The ground-state spin of spins 1 on a square antiprism

All 8 sites have spin s = 1. H = Σ J Sᵢ·Sⱼ over 16 bonds:
J = 4 on 1–5, 1–6, 2–6, 2–7, 3–7, 3–8, 4–5, 4–8
J = 3 on 1–2, 1–4, 2–3, 3–4, 5–6, 5–8, 6–7, 7–8
Without diagonalizing, which total spin from 0 to 8 has the least energy E(S)? M is the total Sᶻ.

Bounds are rounded outwards (lower ones down, upper ones up). Differences and the percentage come from the printed bounds.

Lieb–Mattis fails on the loop 1–2–6–1, with its 3 antiferromagnetic bonds. A best collinear state turns 2, 4, 5, 7 down and frustrates 1–6, 2–7, 3–8, 4–5, for an energy −56 + 2×16 = −24 and |M| = 0.

S(A) sums the spins on the sites A, and a ⊗ b → c gives the sizes of two spins and of their sum. In a coupled state Sᵢ acts as gᵢS(A) (projection theorem), with g = 1 at first. Joining A to B adds the energy K times the product S(A)·S(B), where K = Σ J gᵢgⱼ over the bonds between them:
  Align S(1,3) to 2: g = 1/2.
  Align S(2,4) to 2: g = 1/2.
  Align S(5,7) to 2: g = 1/2.
  Align S(6,8) to 2: g = 1/2.
  S(1,3) with S(2,4), 2 ⊗ 2 → 0: product (0 − 6 − 6)/2 = −6, K = 4×3×(1/2)×(1/2) = 3, energy −18.
  S(5,7) with S(6,8), 2 ⊗ 2 → 0: product (0 − 6 − 6)/2 = −6, K = 4×3×(1/2)×(1/2) = 3, energy −18.
So min E ≤ −2×18 = −36, with S = 0. A matrix-product state certifies E(0) ≤ −38.006. Any sector with a lower bound above that is out.

Split H − 14M into solvable pieces and their symmetry images, whose minima add up to a lower bound. M′ is a piece's own M:
  S(1,2,6)² − 4M′ is least at spin 1: 2 − 4×1 = −2 [8 images]
  S(1,3)·S(2,4) − 2M′ is least at 2 ⊗ 2 → 1: −5 − 2×1 = −7; likewise S(5,7)·S(6,8)
Bonds in several pieces get their full J: 2 + 1 = 3 on 1–2; 2×2 = 4 on 1–5 (and bonds equivalent by symmetry). The pieces' fields total 3×4 + 2 = 14 on every site. Subtract the squares' s(s+1) terms, 48. The sum is −8×2 − 2×7 − 48 = −78, so at M = S, E(S) ≥ −78 + 14S. That reaches −38.006 at S ≈ 2.86, and excludes S ≥ 3.

A moment bound minimizes ⟨H⟩ requiring only ⟨O†O⟩ ≥ 0 for spin polynomials O of a given degree (at degree 3, scalars and vectors on connected sites), and that S² acts as S(S+1) in the moments used. Optimality adds two facts about a sector's lowest state: ⟨[H, Sᵢ·Sⱼ×Sₖ]⟩ = 0, and ⟨[O, [H, O]]⟩ ≥ 0 for O = Σ c Sᵢ·Sⱼ. Certified bounds on E(S) (costs are for S = 0), with a dash where one wasn't run:
S | multiplets | degree 1 (4 moments, <0.1 s) ≥ | degree 2 (42, <0.1 s) ≥ | + optimality (42, <0.1 s) ≥ | + degree 3 (237, 0.4 s) ≥ | trial ≤
0 | 91 | −48.001 | −39.102 | −38.965 | −38.120 | −38.006
1 | 232 | −45.501 | −36.625 | −36.492 | −35.746 | −35.085
2 | 280 | −40.501 | −31.575 | – | – | –
3 | 238 | −33.001 | −23.751 | – | – | –
The spins not listed are already excluded.

Degree 1 removes none; degree 2 removes S = 1 and 2. E(0) is enclosed to 0.114 (0.30% of 38.006). So the ground state has S = 0, as the collinear state suggests. The lowest level of another spin lies between −35.746 + 38.006 = 2.26 and −35.085 + 38.12 = 3.035 higher. In H − hM, no higher spin crosses before h = 2.26.

Uncertified, symmetrized ⟨Sᵢ·Sⱼ⟩ at S = 0 in the last relaxation (trial state in brackets), for one bond of each symmetry class: −1.24 (−1.31) on 1–2, −0.26 (−0.21) on 1–5.